Raising a lower bound with T1 and T2 operators, a few at a time: 6 electrons in 5 orbitals of [CH₂=CH···H···CH₂CH₃]⁻ with H1 1.20 Å from C2 and 1.49 Å from C7

The reacting complex [CH₂=CH···H···CH₂CH₃]⁻, with H1 1.20 Å from C2 and 1.49 Å from C7, in a straight line. Bond lengths in Å: C7–C8 1.52. We keep 6 electrons in 5 localized RHF/cc-pVDZ orbitals, and freeze the other 28. Filled in the mean field: 1 = σ(C7–C8), 2 = σ(H1–C7), 3 = σ(H1–C2). Empty: 4 = σ*(C7–C8), 5 = σ*(C2–H1–C7).

Let a_p and b_p remove an up and a down electron from orbital p, and E_pq = a_p†a_q + b_p†b_q. Then H = Σ h_pq E_pq + ½ Σ (pq|rs) (E_pq E_rs − δ_qr E_ps) is defined by these rounded integrals, with h_pq = h_qp and (pq|rs) = (qp|rs) = (rs|pq). Any others are set to zero. That can drop small repulsion integrals, apart from their mean field, which we add to h. With that and the rounding, this H is only a model of the active space. Energies are in millihartree.
h11 = −2371, h22 = −2190, h33 = −2098, h44 = −1505, h55 = −1430, h12 = −146, h13 = 4, h14 = −212, h15 = −40, h23 = −194, h24 = −59, h25 = −39, h34 = 1, h35 = 194, h45 = −25
(11|11) = 686, (11|22) = 414, (11|33) = 212, (11|44) = 620, (11|55) = 290, (22|22) = 588, (22|33) = 331, (22|44) = 442, (22|55) = 455, (33|33) = 675, (33|44) = 218, (33|55) = 580, (44|44) = 618, (44|55) = 307, (55|55) = 628
(12|12) = 24, (14|14) = 146, (15|15) = 6, (23|23) = 15, (24|24) = 27, (25|25) = 83, (35|35) = 125, (45|45) = 9
(11|12) = 11, (11|14) = −9, (11|15) = 4, (11|24) = 31, (11|25) = 77, (11|34) = −2, (11|35) = −41, (11|45) = 3, (22|12) = 29, (22|13) = −3, (22|14) = 96, (22|15) = 12, (22|23) = 23, (22|24) = 9, (22|25) = 61, (22|35) = −82, (22|45) = 4, (33|12) = 13, (33|13) = −6, (33|14) = 25, (33|15) = 7, (33|23) = 14, (33|25) = −101, (33|34) = 3, (33|35) = 34, (33|45) = 9, (44|12) = 9, (44|14) = 15, (44|15) = 3, (44|24) = 21, (44|25) = 88, (44|35) = −45, (55|12) = 19, (55|13) = −5, (55|14) = 56, (55|15) = 10, (55|23) = 37, (55|24) = 2, (55|25) = −74, (55|35) = −58, (55|45) = 7
(12|13) = −2, (12|14) = 11, (12|15) = 11, (12|23) = 2, (12|24) = 19, (12|25) = 3, (12|35) = −4, (12|45) = 11, (14|15) = 2, (14|24) = −5, (14|25) = 32, (14|35) = −12, (15|24) = 10, (15|35) = −3, (15|45) = 6, (23|25) = −18, (23|35) = −37, (24|25) = 3, (24|34) = −2, (24|45) = 14, (25|35) = 8, (25|45) = −3, (34|35) = 2

E₀ is the lowest energy of this finite-basis H for 6 electrons with total spin 0. ⟨H⟩ is linear in the moments γ_pq = ⟨E_pq⟩ and Γ(pq|rs) = ⟨E_pq E_rs⟩ − δ_qr γ_ps, the spin-free one- and two-electron reduced density matrices (RDMs). As H is real, we can take the state to be real, with γ_pq = γ_qp and Γ(pq|rs) = Γ(rs|pq) = Γ(qp|sr). Minimizing ⟨H⟩ over all values of the moments that meet a chosen set of necessary conditions is a semidefinite program, and gives a lower bound (the variational 2-RDM method, or bootstrap).

Our operators are the excitations E_pq, the triplet excitations M_pq = √6 b_p†a_q, the singlet pairs S_pq = b_q a_p + b_p a_q, the triplet pairs T_pq = √6 a_q a_p, the hole pairs S† and T†, and c_p = √2 a_p and c†. The square roots only clear fractions. Averaging a state over all directions of its spin leaves γ and Γ unchanged, so we always do so, for trial states too. Then γ and Γ determine the averages of our operators' products, through ⟨a_p†a_q⟩ = γ_pq/2, ⟨a_p†b_r†b_s a_q⟩ = [2Γ(pq|rs) + Γ(ps|rq)]/6 and ⟨a_p†a_r†a_s a_q⟩ = [Γ(pq|rs) − Γ(ps|rq)]/6, and the same with a and b exchanged.

The N-representability conditions that we impose are:
- Sum rules, two for the number of electrons and one for the total spin: Σ γ_pp = 6, Σ_r Γ(pq|rr) = 5γ_pq and Σ_r Γ(pr|rq) = −γ_pq.
- The square O†O has ⟨O†O⟩ ≥ 0 for every real combination O of the operators in a chosen basis, so that their moment matrix ⟨A†B⟩ is positive semidefinite. It has a block for each type of operator, and the constant 1 counts as type E. Complete blocks give the P (S, T), Q (S†, T†) and G (E, M) conditions.

For a cubic operator O, the three-body terms cancel in the anticommutator {O†, O} = O†O + OO†, which we take as its square. So ⟨{O†, O}⟩ ≥ 0 is one more condition on the same moments (Erdahl). Cubic operators in the basis get blocks of their own, with entries ⟨{A†, B}⟩. The blocks Ec and Ma hold the products E_pq c_r (spin 1/2) and M_pq a_r (spin 3/2), and if complete they give the T2 condition. Sc and Ta hold S_pq c_r (spin 1/2) and T_pq a_r (spin 3/2), and give T1. Not all are independent, as S_pq c_r + S_qr c_p + S_rp c_q = 0.

This H is small enough to diagonalize, so we do that first. To make a trial state, we take the main kets of the exact lowest state, and optimize and round their amplitudes. This trial state, which we don't normalize, gives an upper bound. In its kets, pq creates the singlet pair a_p†b_q† + a_q†b_p†, and pp creates a_p†b_p†.
ψ = 1000|11 22 33⟩ − 80|22 33 44⟩ − 64|11 22 55⟩ − 44|11 33 55⟩ − 17|11 33 44⟩ − 10|14 25 33⟩ − 8|12 33 44⟩ + 8|12 33 45⟩ + 6|14 22 35⟩ − 5|11 22 35⟩ + 5|22 44 55⟩ − 4|11 25 33⟩ + 4|33 44 55⟩ − 3|11 23 44⟩ − 2|11 23 55⟩ − 2|13 22 55⟩ + 2|14 22 55⟩ − 2|14 33 55⟩ − 2|22 33 55⟩ − |11 22 45⟩ + |11 44 55⟩ − |12 33 55⟩ + |25 33 44⟩
Its energy is U ≈ −7644.838, and its correlation energy, counted from its first ket, is 26. The orbitals hold 1.99, 1.99, 1.99, 0.01 and 0.01 electrons, each rounded separately. By the gap we mean U minus the lower bound, and by a gain or loss a rise or fall of the lower bound. We also use E₀ to judge our progress and decide when to stop.

We start with every linear and quadratic operator in the basis. The bound is then −7645.811.

At each step we look for single operators or small groups that would rule out the current minimizer, and shortlist them, mainly by cheap estimates that use ψ. We try each candidate by solving again, and keep the one that raises the bound most per operator. Those that we show or work through are picked afterwards: the winner, and a sample that favours large gains and violations. Choices are made before rounding, and ties or very near ties are broken arbitrarily. Gains, losses and computed bounds follow from the rounded gaps, so a very small gain or loss shows as zero. Moments, matrix entries, weights and other diagnostics are each rounded from unrounded values, so they can disagree in the last digits, or show as zero when small. Numbers are computed in floating point unless they are called proved. Proved bounds are rounded outwards, and the windows between them come from the printed numbers, as do percentages. By the minimizer we mean the optimal moments, taken near their analytic centre if they aren't unique.

The dual solution is a certificate: it writes ⟨H⟩ as the bound plus nonnegative terms, such as weighted squares. A term's slack is its value in ψ, so the slacks add up to the gap and show where the bound, or ψ, falls short. In a tight certificate, an operator's square can therefore have a large weight only if the operator nearly annihilates ψ. A certificate's split into squares isn't unique, so squares that we quote in different places can come from different splits. If a square averages to −v at the minimizer, forcing it up to zero should raise the bound by about kv²/2, where k is its stiffness. A new operator often gains more than that, since it allows other squares too. One extra solve gives the stiffness of every square: 1/k = gᵀ(∇²Φ)⁻¹g, where g is the gradient of that average with respect to the independent moments, and Φ = −μ Σ log det is the interior-point solver's barrier, summed over the blocks and scalar inequalities, at the central path's point with μ = gap/200.

Step 1. The gap is 0.973. We try 22 candidates, and show 7.
The off-diagonal moments that lower the minimizer's energy most, relative to ψ, are Γ(24|24) = −0.053 (−0.034 in ψ; coefficient 27 in ⟨H⟩, counting every term with this moment), Γ(25|25) = −0.092 (−0.087 in ψ; coefficient 83 in ⟨H⟩), Γ(11|24) = −0.006 (0.000 in ψ; coefficient 62 in ⟨H⟩) and Γ(14|14) = −0.1609 (−0.1588 in ψ; coefficient 146 in ⟨H⟩).
add | lowest eigenvector of the enlarged matrix | eigenvalue −v | eigenvector's square in ψ | k | kv²/2 | gain
E12c3, E23c1, E32c1, E54c3 | 0.8 E23c1 − 0.5 E32c1 − 0.1 E54c3 + 0.1 E12c3 | −0.0015 | 0.0016 | 52000 | 0.059 | 0.062
E15c2 | E15c2 | −0.00026 | 0.0016 | 17000 | 0.001 | 0.001
M12a3, M21a3, M31a2 | 0.8 M21a3 + 0.5 M31a2 + 0.3 M12a3 | −0.0044 | 0.0013 | 18000 | 0.17 | 0.167
M21a2 | M21a2 | −0.00056 | 0.0014 | 170000 | 0.027 | 0.017
S11c2, S33c2, S44c2, S55c2 | 0.9 S55c2 − 0.5 S44c2 + 0.06 S33c2 − 0.04 S11c2 | −0.0094 | 0.0010 | 7100 | 0.31 | 0.309
S33c2, S44c2, S55c2 | S55c2 − 0.1 S44c2 + 0.07 S33c2 | −0.0053 | 0.0022 | 8200 | 0.12 | 0.114
S33c2, S55c2 | S55c2 + 0.06 S33c2 | −0.0044 | 0.0031 | 9400 | 0.091 | 0.086
We keep S11c2, S33c2, S44c2 and S55c2. To see why S55c2 and S33c2 go together, note that S55c2|11 22 55⟩ = S33c2|11 22 33⟩. These kets have amplitudes −64 and 1000 in ψ, so they cancel in S55c2 + 0.064 S33c2. Its square averages to 0.0031 in ψ, against 0.036 for S55c2 alone. The new certificate has S33c2 in the square of S55c2 − 0.38 S44c2 + 0.07 S33c2 − 0.03 S11c2, with weight 52, and its cross terms with S33c2 supply 27 of the coefficient 125 of Γ(35|35) in ⟨H⟩.

Step 2. The gap is 0.664. We try 43 candidates, and show 10.
(a) The minimizer has Γ(55|55) = 0.0128 (0.0121 in ψ) and Γ(12|54) = −0.0083 (−0.0064 in ψ; coefficient 22 in ⟨H⟩). For A = M52a5 and B = M41a5,
⟨{A†, A}⟩ = 3γ55 − Γ(22|55) − 2Γ(25|52) − 3Γ(55|55) = 0.0002
⟨{A†, B}⟩ = −2Γ(12|54) − Γ(14|52) = 0.0099, ⟨{B†, B}⟩ = 3γ44 − 2Γ(11|44) + Γ(11|55) − Γ(14|41) − Γ(15|51) − 2Γ(44|55) − Γ(45|54) = 0.07
So O = A − 0.1B has ⟨{O†, O}⟩ = −0.0011, against 0.00091 in ψ.
Adding M41a5 and M52a5 would give the enlarged matrix the lowest eigenvalue −0.0012, whose eigenvector's square has stiffness 87000, which suggests a gain of 0.063. They gain 0.047, though neither helps alone.
(b) The minimizer has Γ(12|54) = −0.0083 (−0.0064 in ψ; coefficient 22 in ⟨H⟩) and Γ(12|45) = −0.0005 (−0.0010 in ψ; coefficient 22 in ⟨H⟩). For A = M22a5, B = M21a4 and C = M12a4,
⟨{A†, A}⟩ = 3γ22 − 3Γ(22|22) − Γ(22|55) − 2Γ(25|52) = 0.0014
⟨{A†, B}⟩ = Γ(12|45) − Γ(15|42) = −0.0002, ⟨{B†, B}⟩ = 3γ22 − 2Γ(11|22) + Γ(11|44) − Γ(12|21) − Γ(14|41) − 2Γ(22|44) − Γ(24|42) = 0.0019
⟨{A†, C}⟩ = −2Γ(12|54) − Γ(14|52) = 0.0099, ⟨{B†, C}⟩ = −3Γ(12|12) = −0.0094, ⟨{C†, C}⟩ = 3γ11 − 2Γ(11|22) − 2Γ(11|44) − Γ(12|21) − Γ(14|41) + Γ(22|44) − Γ(24|42) = 0.048
So O = A − 0.8B − 0.3C has ⟨{O†, O}⟩ = −0.0032, against 0.00064 in ψ.
Adding M12a4, M21a4 and M22a5 would give eigenvalue −0.0018 and stiffness 170000, so we expect 0.28. They gain 0.174, though none of them helps alone.
(c) The minimizer has Γ(45|54) = −0.0014 (0.0002 in ψ; coefficient 9 in ⟨H⟩) and γ44 = 0.0157 (0.0147 in ψ). For A = S45c1 and B = S44c2,
⟨{A†, A}⟩ = 4 − 2γ11 − 2γ44 − 2γ55 + Γ(11|44) + Γ(11|55) + 2Γ(44|55) + 2Γ(45|54) = 0.0032
⟨{A†, B}⟩ = 2Γ(12|54) = −0.0166, ⟨{B†, B}⟩ = 8 − 4γ22 − 8γ44 + 4Γ(22|44) + 4Γ(44|44) = 0.066
So O = A + 0.2B has ⟨{O†, O}⟩ = −0.00080, against 0.00040 in ψ.
Adding S45c1 would give eigenvalue −0.0017 and stiffness 71000, so we expect 0.10. It gains 0.088.
Gains from other candidates: S13c2 → 0.006; S15c4 → 0.043; S15c4, S44c1 and S45c1 → 0.138; S24c5 → 0.003; S25c4 → 0.003; S34c5 → 0.008; S45c3 → 0.003.
We keep S45c1, which takes three electrons from σ(C7–C8), σ*(C7–C8) and σ*(C2–H1–C7). Since S45c1 takes an electron from the nearly empty σ*(C2–H1–C7), and its adjoint puts an electron into the nearly full σ(C7–C8), both nearly annihilate ψ, and its square averages to only 0.0028 there. The new certificate has S45c1 in the square of S45c1 + 0.53 S44c2 − 0.45 S55c2 − 0.03 S33c2 + …, with weight 60.

Step 3. The gap is 0.576. We try 52 candidates, and show 11.
(a) The minimizer has Γ(45|54) = −0.0025 (0.0002 in ψ; coefficient 9 in ⟨H⟩) and Γ(11|55) = 0.020 (0.025 in ψ). For A = S45c1, B = S14c2 and C = S44c2,
⟨{A†, A}⟩ = 4 − 2γ11 − 2γ44 − 2γ55 + Γ(11|44) + Γ(11|55) + 2Γ(44|55) + 2Γ(45|54) = 0.004120
⟨{A†, B}⟩ = γ25 + Γ(12|51) − Γ(24|45) − Γ(25|44) = 0.001332, ⟨{B†, B}⟩ = 4 − 2γ11 − 2γ22 − 2γ44 + Γ(11|22) + 2Γ(11|44) + 2Γ(14|41) + Γ(22|44) = 0.00366
⟨{A†, C}⟩ = 2Γ(12|54) = −0.01593, ⟨{B†, C}⟩ = −4γ14 + 2Γ(14|22) + 4Γ(14|44) = −0.00128, ⟨{C†, C}⟩ = 8 − 4γ22 − 8γ44 + 4Γ(22|44) + 4Γ(44|44) = 0.06542
So O = A − 0.3B + 0.24C has ⟨{O†, O}⟩ = −0.000044, against 0.0010 in ψ.
Adding S14c2 would give eigenvalue −0.00027 and stiffness 61000, so we expect 0.002. It gains 0.006.
(b) The minimizer has Γ(22|55) = 0.0165 (0.0177 in ψ) and Γ(11|55) = 0.020 (0.025 in ψ). For A = S55c2, B = S14c5, C = S33c2 and D = S11c2,
⟨{A†, A}⟩ = 8 − 4γ22 − 8γ55 + 4Γ(22|55) + 4Γ(55|55) = 0.03442
⟨{A†, B}⟩ = −2Γ(12|45) − 2Γ(15|42) = 0.00293, ⟨{B†, B}⟩ = 4 − 2γ11 − 2γ44 − 2γ55 + 2Γ(11|44) + Γ(11|55) + 2Γ(14|41) + Γ(44|55) = 0.0043
⟨{A†, C}⟩ = 4Γ(35|35) = −0.5094, ⟨{B†, C}⟩ = 0, ⟨{C†, C}⟩ = 8 − 4γ22 − 8γ33 + 4Γ(22|33) + 4Γ(33|33) = 7.95
⟨{A†, D}⟩ = 4Γ(15|15) = 0.000, ⟨{B†, D}⟩ = 2Γ(14|25) = −0.112, ⟨{C†, D}⟩ = 4Γ(13|13) = 0.00, ⟨{D†, D}⟩ = 8 − 8γ11 − 4γ22 + 4Γ(11|11) + 4Γ(11|22) = 7.92
So O = A − 0.9B + 0.06C − 0.01D has ⟨{O†, O}⟩ = −0.0011, against 0.0013 in ψ.
Adding S14c5 would give eigenvalue −0.00088 and stiffness 90000, so we expect 0.035. It gains 0.042.
Gains from other candidates: E21c5, E54c5 and E55c4 → 0.044; M41a4, M51a5 and M52a4 → 0.052; M41a5, M44a5 and M52a5 → 0.055; S11c3 → 0.018; S11c4 → 0.002; S13c5 → 0.001; S15c4 → 0.042; S24c1 → 0.037; S55c3 → 0.005.
We keep S14c5, which takes three electrons from σ(C7–C8), σ*(C7–C8) and σ*(C2–H1–C7). Since S14c5 takes an electron from the nearly empty σ*(C2–H1–C7), and its adjoint puts an electron into the nearly full σ(C7–C8), both nearly annihilate ψ, and its square averages to only 0.0037 there. The new certificate has S14c5 in the square of S55c2 − 0.99 S45c1 − 0.5 S44c2 − 0.45 S14c5 + …, with weight 64, and its cross terms with S14c5 supply 59 of the coefficient 64 of Γ(14|52) in ⟨H⟩.

Step 4. The gap is 0.534. We try 50 candidates, and show 8.
Terms with most slack, taking at most one from each block: the square of E14 − 0.84 E25 − 0.45 E44 + 0.91 + … with weight 190 has 0.10; the square of M55 + 0.75 M44 + 0.46 M25 − 0.28 M24 + … with weight 26 has 0.06.
Off the diagonal, the energy is lowered most by Γ(11|24) = −0.008 (0.000 in ψ; coefficient 62 in ⟨H⟩), Γ(24|24) = −0.048 (−0.034 in ψ; coefficient 27 in ⟨H⟩) and γ14 = 0.0008 (0.0000 in ψ; coefficient −424 in ⟨H⟩).
The minimizer has γ44 = 0.0163 (0.0147 in ψ) and Γ(45|54) = −0.0019 (0.0002 in ψ; coefficient 9 in ⟨H⟩). For A = S45c1, B = S44c2, C = S12c4 and D = S11c2,
⟨{A†, A}⟩ = 4 − 2γ11 − 2γ44 − 2γ55 + Γ(11|44) + Γ(11|55) + 2Γ(44|55) + 2Γ(45|54) = 0.003666
⟨{A†, B}⟩ = 2Γ(12|54) = −0.01523, ⟨{B†, B}⟩ = 8 − 4γ22 − 8γ44 + 4Γ(22|44) + 4Γ(44|44) = 0.06501
⟨{A†, C}⟩ = γ25 − Γ(11|25) − Γ(12|51) − Γ(24|45) − Γ(25|44) = 0.00049, ⟨{B†, C}⟩ = 2γ14 − 2Γ(12|24) − 2Γ(14|22) − 2Γ(14|44) = 0.00087, ⟨{C†, C}⟩ = 4 − 2γ11 − 2γ22 − 2γ44 + 2Γ(11|22) + Γ(11|44) + 2Γ(12|21) + Γ(22|44) = 0.0045
⟨{A†, D}⟩ = −2Γ(14|25) − 2Γ(15|24) = 0.1380, ⟨{B†, D}⟩ = 4Γ(14|14) = −0.641, ⟨{C†, D}⟩ = 2γ14 − 2Γ(11|14) + 2Γ(12|24) = −0.002, ⟨{D†, D}⟩ = 8 − 8γ11 − 4γ22 + 4Γ(11|11) + 4Γ(11|22) = 7.92
So O = A + 0.32B − 0.2C + 0.01D has ⟨{O†, O}⟩ = −0.000094, against 0.00032 in ψ.
Adding S12c4 would give eigenvalue −0.00021 and stiffness 82000, so we expect 0.002. It gains 0.004.
Other candidates:
add | eigenvector | −v | in ψ | k | kv²/2 | gain
M41a4, M51a5, M52a4 | 0.7 M41a4 − 0.6 M51a5 − 0.3 M52a4 | −0.0024 | 0.00074 | 40000 | 0.12 | 0.066
S11c4 | 0.9 S45c1 + 0.2 S11c4 + 0.2 S55c2 + 0.2 S44c2 + … | −0.00011 | 0.00049 | 54000 | <0.001 | 0.001
S23c5 | 0.8 S23c5 + 0.5 S14c5 − 0.3 S45c1 − 0.2 S55c2 + … | −0.0010 | 0.0011 | 5500 | 0.003 | 0.002
S55c1 | 0.9 S55c2 − 0.3 S44c2 − 0.2 S14c5 + 0.09 S55c1 + … | −0.00068 | 0.00052 | 81000 | 0.019 | 0.034
S24c1 | 0.7 S24c1 + 0.6 S45c1 + 0.3 S44c2 − 0.2 S14c5 + … | −0.0018 | 0.00045 | 25000 | 0.041 | 0.034
S35c4 | 0.7 S55c2 − 0.5 S45c1 − 0.3 S14c5 − 0.2 S35c4 + … | −0.00010 | 0.00033 | 420000 | 0.002 | 0.005
S44c3 | 0.8 S45c1 − 0.5 S14c5 + 0.4 S44c2 − 0.1 S44c3 + … | −0.00094 | 0.00048 | 31000 | 0.014 | 0.016
We keep S55c1, which takes three electrons from σ(C7–C8) and σ*(C2–H1–C7).

Step 5. The gap is 0.500. We try 46 candidates.
Slack in each block or other part of the certificate, leaving out any that rounds to zero: E 0.18, M 0.16, S 0.04, S† 0.05, T† 0.03, Sc 0.04.
As a check, we then solve for each operator not yet in block Sc, with these gains: S11c3 → 0.015; S11c4 → 0.006; S11c5 → 0.001; S12c3 → 0.004; S12c4 → 0.004; S12c5 → 0.003; S13c2 → 0.012; S13c4 → 0.002; S13c5 → 0.003; S14c2 → 0.009; S14c3 → 0.003; S15c2 → 0.005; S15c3 → 0.002; S15c4 → 0.000; S22c1 → 0.005; S22c3 → 0.001; S22c4 → 0.001; S22c5 → 0.004; S23c1 → 0.006; S23c4 → 0.000; S23c5 → 0.002; S24c1 → 0.037; S24c3 → 0.000; S24c5 → 0.005; S25c1 → 0.001; S25c3 → 0.005; S25c4 → 0.011; S33c1 → 0.006; S33c4 → 0.001; S33c5 → 0.000; S34c1 → 0.002; S34c2 → 0.000; S34c5 → 0.004; S35c1 → 0.002; S35c2 → 0.004; S35c4 → 0.001; S44c1 → 0.011; S44c3 → 0.019; S44c5 → 0.002; S45c2 → 0.012; S45c3 → 0.004; S55c3 → 0.017; S55c4 → 0.002.
The best of these is also the best of our candidates. We keep S24c1, which takes three electrons from σ(C7–C8), σ(H1–C7) and σ*(C7–C8).

Step 6. The gap is 0.463. We try 44 candidates, and show 10.
For A = M21a2,
⟨{A†, A}⟩ = 3γ22 − Γ(11|22) − 2Γ(12|21) − 3Γ(22|22) = −0.00054
So O = A has ⟨{O†, O}⟩ = −0.00054, against 0.0014 in ψ.
Adding M21a2 would give eigenvalue −0.00054 and stiffness 62000, so we expect 0.009. It gains 0.009.
Other candidates:
add | eigenvector | −v | in ψ | k | kv²/2 | gain
M51a5, M52a4 | M51a5 + 0.3 M52a4 | −0.0013 | 0.0010 | 64000 | 0.054 | 0.044
M51a5, M52a4, M53a4 | M51a5 + 0.3 M52a4 − 0.1 M53a4 | −0.0022 | 0.00069 | 41000 | 0.10 | 0.096
S11c4, S22c4 | 0.9 S11c4 + 0.2 S45c1 − 0.2 S22c4 + 0.07 S14c5 + … | −0.0026 | 0.00064 | 9600 | 0.032 | 0.030
S13c5 | 0.8 S55c2 − 0.4 S14c5 + 0.3 S45c1 + 0.1 S13c5 + … | −0.00020 | 0.00075 | 72000 | 0.001 | 0.004
S14c2 | 0.8 S24c1 − 0.3 S44c2 − 0.3 S14c2 − 0.3 S45c1 + … | −0.00026 | 0.00079 | 49000 | 0.002 | 0.002
S25c3 | 0.6 S45c1 − 0.4 S24c1 + 0.4 S44c2 + 0.3 S25c3 + … | −0.000065 | 0.00058 | 82000 | <0.001 | 0.001
S34c5 | 0.8 S55c2 − 0.5 S14c5 + 0.4 S45c1 + 0.3 S34c5 + … | −0.00020 | 0.00058 | 44000 | 0.001 | 0.003
S44c3 | 0.7 S45c1 − 0.7 S14c5 + 0.4 S44c2 − 0.1 S44c3 + … | −0.0011 | 0.00046 | 35000 | 0.021 | 0.020
S44c5 | 0.8 S24c1 + 0.4 S55c2 − 0.3 S44c2 + 0.004 S44c5 + … | −0.000076 | 0.00045 | 110000 | <0.001 | 0.001
We keep M51a5, M52a4 and M53a4.

Step 7. The gap is 0.367. We try 51 candidates, and show 11.
Terms with most slack: the square of E14 − 0.28 E25 − 0.24 E11 + 0.62 + … with weight 317 has 0.06; the square of M51a5 + 0.28 M52a4 − 0.09 M53a4 with weight 77 has 0.05.
The minimizer has γ44 = 0.0157 (0.0147 in ψ) and Γ(45|54) = −0.0007 (0.0002 in ψ; coefficient 9 in ⟨H⟩). For A = S45c1, B = S44c1 and C = S44c2,
⟨{A†, A}⟩ = 4 − 2γ11 − 2γ44 − 2γ55 + Γ(11|44) + Γ(11|55) + 2Γ(44|55) + 2Γ(45|54) = 0.00374
⟨{A†, B}⟩ = −4γ45 + 2Γ(11|45) + 4Γ(44|45) = 0.00048, ⟨{B†, B}⟩ = 8 − 4γ11 − 8γ44 + 4Γ(11|44) + 4Γ(44|44) = 0.0039
⟨{A†, C}⟩ = 2Γ(12|54) = −0.0140, ⟨{B†, C}⟩ = −4γ12 + 4Γ(12|44) = 0.0075, ⟨{C†, C}⟩ = 8 − 4γ22 − 8γ44 + 4Γ(22|44) + 4Γ(44|44) = 0.0662
So O = A − 0.6B + 0.3C has ⟨{O†, O}⟩ = −0.00057, against 0.0011 in ψ.
Adding S44c1 would give eigenvalue −0.00068 and stiffness 14000, so we expect 0.003. It gains 0.012.
Other candidates:
add | eigenvector | −v | in ψ | k | kv²/2 | gain
M11a4, M51a4, M54a5 | 0.6 M51a5 − 0.5 M54a5 − 0.5 M51a4 − 0.3 M11a4 + … | −0.0023 | 0.00077 | 13000 | 0.034 | 0.038
M21a4 | 0.9 M51a5 + 0.3 M52a4 + 0.1 M21a4 − 0.08 M53a4 | −0.000048 | 0.00059 | 360000 | <0.001 | 0.001
M24a5 | M51a5 + 0.2 M52a4 − 0.08 M53a4 − 0.009 M24a5 | −0.00037 | 0.00030 | 1400000 | 0.10 | 0.029
M51a3 | M51a5 + 0.3 M52a4 − 0.08 M53a4 + 0.006 M51a3 | −0.00019 | 0.00043 | 600000 | 0.011 | 0.012
M51a4 | 0.8 M51a5 − 0.5 M51a4 + 0.3 M52a4 − 0.08 M53a4 | −0.0012 | 0.00059 | 19000 | 0.014 | 0.017
M51a4, M54a5 | 0.7 M51a5 − 0.5 M51a4 − 0.5 M54a5 + 0.3 M52a4 + … | −0.0019 | 0.00082 | 18000 | 0.032 | 0.031
S22c4 | 0.8 S24c1 + 0.6 S55c2 − 0.2 S44c2 + 0.05 S22c4 + … | −0.00013 | 0.00032 | 350000 | 0.003 | 0.005
S25c3 | 0.8 S55c2 − 0.4 S44c2 + 0.3 S24c1 − 0.2 S25c3 + … | −0.000095 | 0.00049 | 180000 | 0.001 | 0.002
S25c4 | 0.7 S55c2 − 0.4 S25c4 + 0.4 S24c1 − 0.3 S44c2 + … | −0.00045 | 0.00071 | 56000 | 0.006 | 0.010
S44c3 | 0.9 S14c5 + 0.3 S55c2 − 0.3 S44c2 + 0.08 S44c3 + … | −0.00046 | 0.00018 | 120000 | 0.013 | 0.015
We keep M24a5, which takes two electrons from σ*(C7–C8) and σ*(C2–H1–C7) and puts one into σ(H1–C7). The new certificate has M24a5 in the square of M51a5 + 0.23 M52a4 − 0.08 M53a4 − 0.009 M24a5, with weight 84.

Step 8. The gap is 0.338. We try 51 candidates, and show 7.
add | eigenvector | −v | in ψ | k | kv²/2 | gain
M22a4 | 0.9 M51a5 − 0.3 M22a4 + 0.2 M52a4 − 0.08 M53a4 + … | −0.00032 | 0.00030 | 290000 | 0.015 | 0.021
M41a4 | 0.9 M41a4 + 0.4 M51a5 − 0.06 M53a4 + … | −0.00033 | 0.00013 | 45000 | 0.002 | 0.004
M51a4 | 0.8 M51a5 − 0.5 M51a4 + 0.3 M52a4 − 0.08 M53a4 + … | −0.0010 | 0.00054 | 19000 | 0.010 | 0.014
M51a4, M54a5 | 0.7 M51a5 − 0.5 M54a5 − 0.5 M51a4 + 0.2 M52a4 + … | −0.0018 | 0.00076 | 17000 | 0.028 | 0.031
S12c5 | 0.8 S55c2 − 0.4 S44c2 − 0.3 S45c1 − 0.05 S12c5 + … | −0.000038 | 0.00030 | 1700000 | 0.001 | 0.004
S35c1 | 0.9 S55c2 − 0.4 S44c2 + 0.3 S24c1 − 0.1 S35c1 + … | −0.000077 | 0.00042 | 360000 | 0.001 | 0.003
S44c3 | 0.8 S14c5 + 0.3 S55c2 − 0.3 S44c2 + 0.08 S44c3 + … | −0.00045 | 0.00018 | 140000 | 0.014 | 0.019
We keep M22a4, which takes two electrons from σ(H1–C7) and σ*(C7–C8) and puts one into σ(H1–C7).

Step 9. The gap is 0.317. We try 51 candidates, and show 11.
(a) The minimizer has Γ(44|55) = 0.0033 (0.0013 in ψ) and Γ(11|45) = 0.0005 (−0.0002 in ψ; coefficient 6 in ⟨H⟩). For A = M51a5, B = M51a4, C = M52a4 and D = M53a4,
⟨{A†, A}⟩ = 3γ55 − Γ(11|55) − 2Γ(15|51) − 3Γ(55|55) = 0.00452
⟨{A†, B}⟩ = Γ(11|45) − Γ(14|51) − 3Γ(45|55) = 0.00028, ⟨{B†, B}⟩ = 3γ55 + Γ(11|44) − 2Γ(11|55) − Γ(14|41) − Γ(15|51) − 2Γ(44|55) − Γ(45|54) = 0.0020
⟨{A†, C}⟩ = Γ(12|54) − Γ(14|52) = −0.0132, ⟨{B†, C}⟩ = Γ(12|44) − 2Γ(12|55) − Γ(14|42) − Γ(15|52) = 0.0049, ⟨{C†, C}⟩ = 3γ55 + Γ(22|44) − 2Γ(22|55) − Γ(24|42) − Γ(25|52) − 2Γ(44|55) − Γ(45|54) = 0.048
⟨{A†, D}⟩ = Γ(13|54) − Γ(14|53) = 0.0052, ⟨{B†, D}⟩ = Γ(13|44) − 2Γ(13|55) − Γ(14|43) − Γ(15|53) = −0.0016, ⟨{C†, D}⟩ = Γ(23|44) − 2Γ(23|55) − Γ(24|43) − Γ(25|53) = −0.001, ⟨{D†, D}⟩ = 3γ55 + Γ(33|44) − 2Γ(33|55) − Γ(34|43) − Γ(35|53) − 2Γ(44|55) − Γ(45|54) = 0.063
So O = A − 0.8B + 0.3C − 0.1D has ⟨{O†, O}⟩ = −0.0012, against 0.0012 in ψ.
Adding M51a4 would give eigenvalue −0.00085 and stiffness 22000, so we expect 0.008. It gains 0.013.
(b) The minimizer has Γ(11|55) = 0.0240 (0.0251 in ψ) and γ44 = 0.0155 (0.0147 in ψ). For A = S14c5, B = S45c1 and C = S44c3,
⟨{A†, A}⟩ = 4 − 2γ11 − 2γ44 − 2γ55 + 2Γ(11|44) + Γ(11|55) + 2Γ(14|41) + Γ(44|55) = 0.00345
⟨{A†, B}⟩ = −2 + γ11 + γ44 + γ55 − Γ(11|44) − Γ(14|41) + Γ(15|51) − Γ(44|55) − Γ(45|54) = −0.00354, ⟨{B†, B}⟩ = 4 − 2γ11 − 2γ44 − 2γ55 + Γ(11|44) + Γ(11|55) + 2Γ(44|55) + 2Γ(45|54) = 0.00372
⟨{A†, C}⟩ = 2Γ(14|53) = −0.0084, ⟨{B†, C}⟩ = 2Γ(13|54) = 0.0020, ⟨{C†, C}⟩ = 8 − 4γ33 − 8γ44 + 4Γ(33|44) + 4Γ(44|44) = 0.086
So O = A + 0.9B + 0.1C has ⟨{O†, O}⟩ = −0.00037, against 0.00039 in ψ.
Adding S44c3 would give eigenvalue −0.00047 and stiffness 160000, so we expect 0.018. It gains 0.025.
Gains from other candidates: M31a3 → 0.009; M51a3 → 0.018; M51a4 and M54a5 → 0.020; S11c4 → 0.015; S11c4 and S22c4 → 0.020; S12c4 → 0.003; S13c2 → 0.014; S34c5 → 0.012; S45c3 → 0.003.
We keep S44c3, which takes three electrons from σ(H1–C2) and σ*(C7–C8).

Step 10. The gap is 0.292. We try 51 candidates, and show 9.
add | eigenvector | −v | in ψ | k | kv²/2 | gain
M11a4 | 0.7 M51a5 − 0.5 M11a4 − 0.4 M22a4 + 0.2 M52a4 + … | −0.00061 | 0.00015 | 46000 | 0.009 | 0.010
M11a4, M51a4, M54a5 | 0.6 M51a5 − 0.5 M54a5 − 0.5 M51a4 − 0.4 M11a4 + … | −0.0020 | 0.00061 | 12000 | 0.024 | 0.025
M31a4 | 0.8 M51a5 + 0.5 M31a4 + 0.2 M52a4 − 0.1 M22a4 + … | −0.00017 | 0.00027 | 12000 | <0.001 | 0.000
M41a4, M51a4, M54a5 | 0.6 M54a5 − 0.5 M51a5 + 0.4 M51a4 + 0.4 M41a4 + … | −0.0017 | 0.00063 | 14000 | 0.020 | 0.019
M51a3 | M51a5 + 0.2 M52a4 − 0.2 M22a4 + 0.007 M51a3 + … | −0.00026 | 0.00010 | 440000 | 0.015 | 0.022
M51a4, M54a5 | 0.7 M51a5 − 0.6 M54a5 − 0.4 M51a4 + 0.2 M52a4 + … | −0.0013 | 0.00067 | 20000 | 0.017 | 0.019
S11c4 | 0.7 S24c1 + 0.6 S45c1 + 0.4 S11c4 + 0.2 S14c5 + … | −0.00059 | 0.00034 | 45000 | 0.008 | 0.014
S15c2 | 0.8 S55c2 + 0.4 S24c1 − 0.3 S44c2 + 0.1 S15c2 + … | −0.00016 | 0.00047 | 200000 | 0.003 | 0.005
S33c4 | 0.9 S55c2 − 0.4 S44c2 − 0.3 S45c1 + 0.024 S33c4 + … | −0.000051 | 0.00034 | 1300000 | 0.002 | 0.003
We keep M51a3, which takes two electrons from σ(C7–C8) and σ(H1–C2) and puts one into σ*(C2–H1–C7).

Step 11. The gap is 0.270. We try 51 candidates, and show 9.
Terms with most slack: the square of E14 − 0.21 E11 − 0.2 E44 + 0.65 + … with weight 355 has 0.05; the square of S55 + 0.65 S44 + 0.06 S33 + 0.06 S45 + … with weight 121 has 0.038; the square of S55c2 − 0.73 S45c1 − 0.45 S44c2 − 0.45 S14c5 + … with weight 83 has 0.031.
add | eigenvector | −v | in ψ | k | kv²/2 | gain
M22a5 | 0.9 M51a5 + 0.2 M52a4 + 0.2 M22a5 − 0.2 M22a4 + … | −0.000071 | 0.00014 | 340000 | 0.001 | 0.002
M41a4, M51a4, M54a5 | 0.6 M54a5 − 0.5 M51a5 + 0.4 M51a4 + 0.3 M41a4 + … | −0.0017 | 0.00047 | 14000 | 0.020 | 0.035
M51a2 | M51a5 + 0.2 M52a4 − 0.09 M22a4 + 0.004 M51a2 + … | −0.000052 | 0.000067 | 1400000 | 0.002 | 0.003
M51a4, M54a5 | 0.6 M51a5 − 0.6 M54a5 − 0.4 M51a4 + 0.2 M52a4 + … | −0.0016 | 0.00043 | 21000 | 0.027 | 0.024
M54a5 | 0.7 M51a5 − 0.7 M54a5 + 0.2 M52a4 + 0.1 M22a4 + … | −0.00095 | 0.00028 | 27000 | 0.012 | 0.011
S11c4 | 0.7 S24c1 + 0.6 S45c1 + 0.4 S11c4 + 0.2 S14c5 + … | −0.00055 | 0.00032 | 52000 | 0.008 | 0.013
S13c2 | 0.9 S55c2 − 0.4 S44c2 − 0.2 S45c1 − 0.008 S13c2 + … | −0.00022 | 0.00032 | 230000 | 0.006 | 0.014
S33c4 | 0.9 S55c2 − 0.4 S44c2 − 0.2 S45c1 + 0.024 S33c4 + … | −0.000052 | 0.00034 | 1300000 | 0.002 | 0.003
S55c4 | 0.9 S55c2 − 0.4 S44c2 − 0.2 S45c1 − 0.004 S55c4 + … | −0.00014 | 0.00045 | 230000 | 0.002 | 0.005
We keep S13c2, which takes three electrons from σ(C7–C8), σ(H1–C7) and σ(H1–C2).

Step 12. The gap is 0.256. We try 52 candidates, and show 11.
Slack by part: E 0.092, M 0.026, S 0.040, S† 0.023, T† 0.023, Ma 0.011, Sc 0.041.
The minimizer has Γ(11|25) = −0.021 (−0.015 in ψ; coefficient 154 in ⟨H⟩). For A = S24c1, B = S45c1, C = S11c4 and D = S14c5,
⟨{A†, A}⟩ = 4 − 2γ11 − 2γ22 − 2γ44 + Γ(11|22) + Γ(11|44) + 2Γ(22|44) + 2Γ(24|42) = 0.00038
⟨{A†, B}⟩ = −2γ25 + Γ(11|25) + 2Γ(24|45) + 2Γ(25|44) = −0.00067, ⟨{B†, B}⟩ = 4 − 2γ11 − 2γ44 − 2γ55 + Γ(11|44) + Γ(11|55) + 2Γ(44|55) + 2Γ(45|54) = 0.0036
⟨{A†, C}⟩ = 2γ12 − 2Γ(11|12) − 2Γ(12|44) − 2Γ(14|42) = −0.00078, ⟨{B†, C}⟩ = 2γ15 − 2Γ(11|15) − 2Γ(14|45) − 2Γ(15|44) = −0.00149, ⟨{C†, C}⟩ = 8 − 8γ11 − 4γ44 + 4Γ(11|11) + 4Γ(11|44) = 0.0026
⟨{A†, D}⟩ = γ25 + Γ(12|51) − Γ(24|45) − Γ(25|44) = 0.00047, ⟨{B†, D}⟩ = −2 + γ11 + γ44 + γ55 − Γ(11|44) − Γ(14|41) + Γ(15|51) − Γ(44|55) − Γ(45|54) = −0.00349, ⟨{C†, D}⟩ = 2γ15 − 2Γ(11|15) + 2Γ(14|45) = 0.0004, ⟨{D†, D}⟩ = 4 − 2γ11 − 2γ44 − 2γ55 + 2Γ(11|44) + Γ(11|55) + 2Γ(14|41) + Γ(44|55) = 0.0037
So O = A + 0.9B + 0.6C + 0.6D has ⟨{O†, O}⟩ = −0.0011, against 0.00073 in ψ.
Adding S11c4 would give eigenvalue −0.00049 and stiffness 55000, so we expect 0.007. It gains 0.012.
Gains from other candidates: M11a4 and M51a4 → 0.023; M41a4, M51a4 and M54a5 → 0.034; M44a5 → 0.000; M51a2 → 0.003; M51a4 and M54a5 → 0.025; M54a5 → 0.011; S22c4 → 0.006; S33c1 → 0.010; S33c4 → 0.003; S35c2 → 0.001.
We keep S11c4, which takes three electrons from σ(C7–C8) and σ*(C7–C8).

Step 13. The gap is 0.244. We try 53 candidates, and show 8.
add | eigenvector | −v | in ψ | k | kv²/2 | gain
M11a2 | 0.9 M51a5 + 0.2 M52a4 − 0.2 M11a2 − 0.2 M22a4 + … | −0.000063 | 0.00012 | 730000 | 0.001 | 0.004
M11a4 | 0.7 M51a5 − 0.6 M11a4 − 0.4 M22a4 + 0.2 M52a4 + … | −0.00073 | 0.000079 | 52000 | 0.014 | 0.011
M11a5 | 0.9 M51a5 + 0.2 M52a4 − 0.2 M22a4 − 0.09 M11a5 + … | −0.000046 | 0.00013 | 440000 | <0.001 | 0.002
M31a4 | 0.8 M51a5 + 0.5 M31a4 + 0.2 M52a4 − 0.1 M22a4 + … | −0.00017 | 0.00018 | 12000 | <0.001 | 0.001
M51a2 | M51a5 + 0.2 M52a4 − 0.1 M22a4 + 0.004 M51a2 + … | −0.000047 | 0.000066 | 1600000 | 0.002 | 0.004
M51a4 | 0.8 M51a5 − 0.5 M51a4 + 0.2 M52a4 − 0.1 M22a4 + … | −0.00055 | 0.00027 | 38000 | 0.006 | 0.011
M54a5 | 0.7 M51a5 − 0.7 M54a5 + 0.2 M52a4 + 0.1 M22a4 + … | −0.0010 | 0.00029 | 31000 | 0.016 | 0.013
S33c1 | 0.8 S55c2 − 0.4 S44c2 − 0.2 S45c1 + 0.005 S33c1 + … | −0.00014 | 0.00018 | 900000 | 0.009 | 0.012
We keep M54a5, which takes two electrons from σ*(C7–C8) and σ*(C2–H1–C7) and puts one into σ*(C2–H1–C7).

Step 14. The gap is 0.231. We try 51 candidates, and show 10.
The minimizer has Γ(11|45) = 0.0006 (−0.0002 in ψ; coefficient 6 in ⟨H⟩) and Γ(44|55) = 0.0021 (0.0013 in ψ). For A = M51a5, B = M51a4, C = M52a4 and D = M53a4,
⟨{A†, A}⟩ = 3γ55 − Γ(11|55) − 2Γ(15|51) − 3Γ(55|55) = 0.00465
⟨{A†, B}⟩ = Γ(11|45) − Γ(14|51) − 3Γ(45|55) = 0.00004, ⟨{B†, B}⟩ = 3γ55 + Γ(11|44) − 2Γ(11|55) − Γ(14|41) − Γ(15|51) − 2Γ(44|55) − Γ(45|54) = 0.00219
⟨{A†, C}⟩ = Γ(12|54) − Γ(14|52) = −0.01331, ⟨{B†, C}⟩ = Γ(12|44) − 2Γ(12|55) − Γ(14|42) − Γ(15|52) = 0.00484, ⟨{C†, C}⟩ = 3γ55 + Γ(22|44) − 2Γ(22|55) − Γ(24|42) − Γ(25|52) − 2Γ(44|55) − Γ(45|54) = 0.0500
⟨{A†, D}⟩ = Γ(13|54) − Γ(14|53) = 0.0060, ⟨{B†, D}⟩ = Γ(13|44) − 2Γ(13|55) − Γ(14|43) − Γ(15|53) = −0.0010, ⟨{C†, D}⟩ = Γ(23|44) − 2Γ(23|55) − Γ(24|43) − Γ(25|53) = −0.0008, ⟨{D†, D}⟩ = 3γ55 + Γ(33|44) − 2Γ(33|55) − Γ(34|43) − Γ(35|53) − 2Γ(44|55) − Γ(45|54) = 0.065
So O = A − 0.7B + 0.3C − 0.1D has ⟨{O†, O}⟩ = −0.00049, against 0.0010 in ψ.
Adding M51a4 would give eigenvalue −0.00056 and stiffness 41000, so we expect 0.006. It gains 0.011.
Gains from other candidates: M22a5 → 0.003; M42a5 → 0.002; S11c5 → 0.003; S14c2 → 0.010; S22c1 → 0.010; S33c1 → 0.011; S34c5 → 0.002; S44c1 → 0.006; S44c5 → 0.003.
We keep M51a4, which takes two electrons from σ(C7–C8) and σ*(C7–C8) and puts one into σ*(C2–H1–C7).

Step 15. The gap is 0.220. We try 52 candidates, and show 9.
add | eigenvector | −v | in ψ | k | kv²/2 | gain
M11a5 | 0.9 M51a5 − 0.2 M54a5 + 0.2 M52a4 − 0.07 M11a5 + … | −0.000024 | 0.000087 | 910000 | <0.001 | 0.001
M11a5, M12a4, M21a2 | 0.8 M21a2 − 0.3 M51a5 + 0.3 M11a5 + 0.3 M22a4 + … | −0.00063 | 0.00023 | 44000 | 0.009 | 0.010
S12c4 | 0.7 S55c2 − 0.5 S44c2 + 0.4 S14c5 + 0.2 S12c4 + … | −0.00022 | 0.00025 | 280000 | 0.007 | 0.011
S14c2 | 0.7 S55c2 − 0.5 S44c2 + 0.4 S14c5 − 0.2 S14c2 + … | −0.00021 | 0.00026 | 310000 | 0.007 | 0.011
S22c1 | 0.8 S24c1 + 0.4 S45c1 − 0.3 S14c5 + 0.007 S22c1 + … | −0.00035 | 0.00049 | 90000 | 0.006 | 0.008
S22c3, S25c3, S55c3 | 0.9 S55c3 + 0.3 S14c5 − 0.3 S55c2 − 0.2 S25c3 + … | −0.0010 | 0.00008 | 51000 | 0.026 | 0.038
S22c3, S55c3 | 0.9 S55c3 + 0.4 S14c5 − 0.3 S55c2 − 0.1 S24c1 + … | −0.00086 | 0.00014 | 43000 | 0.016 | 0.019
S33c1 | 0.8 S55c2 − 0.4 S44c2 − 0.3 S45c1 + 0.005 S33c1 + … | −0.00012 | 0.00017 | 1100000 | 0.008 | 0.010
S35c1 | 0.8 S55c2 − 0.4 S44c2 − 0.3 S45c1 − 0.07 S35c1 + … | −0.000037 | 0.00027 | 470000 | <0.001 | 0.001
We keep S22c3, S25c3 and S55c3. Note that S55c3|11 33 55⟩ = S22c3|11 22 33⟩. These kets have amplitudes −44 and 1000 in ψ, so they cancel in S55c3 + 0.044 S22c3. Its square averages to 0.00025 in ψ, against 0.016 for S55c3 alone. The new certificate has S22c3 in the square of S55c3 + 0.55 S14c5 + 0.44 S45c1 + 0.04 S22c3 + …, with weight 58, and its cross terms with S22c3 supply 20 of the coefficient 83 of Γ(25|25) in ⟨H⟩.

In tables, O combines the new operators, and perhaps some already in the basis, so that its square has a negative average at the minimizer.

Steps 16 to 20, showing only what we keep:
step | gap | add | O | ⟨{O†, O}⟩ | in ψ | gain
16 | 0.182 | S45c2 | S55c2 − 0.5 S45c2 − 0.45 S44c2 + 0.06 S33c2 − 0.036 S11c2 | −0.00049 | 0.00050 | 0.010
17 | 0.172 | S12c4 | (no short one found with round coefficients and a sizeable violation) | – | – | 0.010
18 | 0.162 | M51a2 | M51a5 + 0.22 M52a4 − 0.08 M53a4 − 0.008 M24a5 + 0.006 M51a2 + 0.005 M51a3 | −0.000065 | 0.000072 | 0.005
19 | 0.157 | S55c4 | (no short one found with round coefficients and a sizeable violation) | – | – | 0.006
20 | 0.151 | S33c1 | (no short one found with round coefficients and a sizeable violation) | – | – | 0.005

Step 21. The gap is 0.146. We try 59 candidates, and show 7.
Terms with most slack: the square of E14 + 0.28 E25 − 0.16 E35 + 0.51 + … with weight 344 has 0.037; the square of S55 + 0.98 S44 − 0.12 S45 + 0.08 S11 + … with weight 68 has 0.022.
Gains from some candidates: M12a4, M22a5 and M41a4 → 0.008; M21a2 and M41a4 → 0.005; M22a5 → 0.001; S22c1 → 0.002; S22c4 → 0.003; S23c1 → 0.003; S34c1 → 0.002.
A larger group can help where its members can't. So when progress is slow, we may also add many of a block's operators at once, and repeatedly drop those that the certificate needs least. Of the groups along the way that are small enough for one step (never over 14) and keep over 15% of the gain that the pruning starts with, we take the one that gains most per operator. Blocks that are hardly violated or lack fewer than four operators are left out. A dash means that the operators added gain too little to be worth pruning, or that pruning left no such group. In block Ec the pruning starts from only 64 of the missing operators.
block | lowest eigenvalue if complete | missing operators | gain from all | group left by pruning | its gain | per operator
Ec | −0.00078 | 125 | 0.119 | – | – | –
Ma | −0.0011 | 41 | 0.083 | M12a5, M14a5, M21a2, M21a4, M21a5, M31a5, M32a3, M41a2, M42a3, M42a5, M52a5 | 0.031 | 0.0028
Sc | −0.0010 | 32 | 0.045 | S22c1, S22c4, S44c1 | 0.013 | 0.0043
We keep S22c1, S22c4 and S44c1.

Steps 22 to 25, showing only what we keep:
step | gap | add | O | ⟨{O†, O}⟩ | in ψ | gain
22 | 0.133 | M41a4 | M41a4 + 0.4 M51a5 − 0.03 M53a4 | −0.00018 | 0.000054 | 0.006
23 | 0.127 | S11c3 | (no short one found with round coefficients and a sizeable violation) | – | – | 0.005
24 | 0.122 | S25c1 | (no short one found with round coefficients and a sizeable violation) | – | – | 0.005
25 | 0.117 | S34c5 | (no short one found with round coefficients and a sizeable violation) | – | – | 0.003

With 34 operators added, the bound is −7644.952 and the gap is 0.114. We stop here to keep the program small.

To judge what completing one block would gain, we can add up kv²/2 over the negative eigenvectors that it would have at the last minimizer:
block | lowest eigenvalue | Σ kv²/2 | gain
Ec | −0.00049 | 0.085 | 0.087
Ma | −0.00057 | 0.022 | 0.055
Sc | −0.00042 | 0.005 | 0.017
Ta | 0 | 0 | 0.000
Completing every cubic block would leave a gap of 0.027.

Call an orbital full if it holds over 1.5 electrons in ψ, empty if under 0.5, and otherwise half-full. This is what the bound loses when a whole class of operators is taken out of the basis, leaving aside the constant and any linear operators:
block | takes electrons from | puts them into | operators | loss
Ma | empty, full | full | 1 | 0.004
Ma | empty, empty | full | 1 | 0.042
Ma | empty, full | empty | 5 | 0.105
Ma | full, full | empty | 2 | 0.032
Ma | empty, empty | empty | 1 | 0.003
Sc | full, full, full | – | 7 | 0.440
Sc | empty, full, full | – | 6 | 0.096
Sc | empty, empty, full | – | 10 | 0.532
Sc | empty, empty, empty | – | 1 | 0.005

The sum-of-squares certificate for the conditions that we chose, rounded to rational numbers and verified in exact arithmetic, proves E₀ ≥ −7644.953. These are some of its main squares:
weight | operator | slack
431 | E14 + 0.2 E25 − 0.12 E33 + 0.36 + … | 0.034
209 | M51a5 + 0.22 M41a4 + 0.21 M52a4 − 0.08 M53a4 + … | 0.005
199 | S45c1 + 0.82 S14c5 + 0.15 S24c1 − 0.13 S55c2 + … | 0.007
112 | S55c3 + 0.35 S44c1 + 0.19 S55c2 − 0.16 S25c3 + … | 0.005
62 | S55c2 − 0.36 S44c2 + 0.11 S34c5 + 0.1 S12c4 + … | 0.010
20 | S44c1 − 0.99 S45c2 − 0.52 S14c5 + 0.3 S34c5 + … | 0.006

With the trial state, we have proved −7644.953 ≤ E₀ ≤ −7644.838, a window of 0.115, or 0.44% of ψ's correlation energy. Our earlier diagonalization gave E₀ ≈ −7644.864, so the lower bound is off by 0.089 and the upper by 0.026.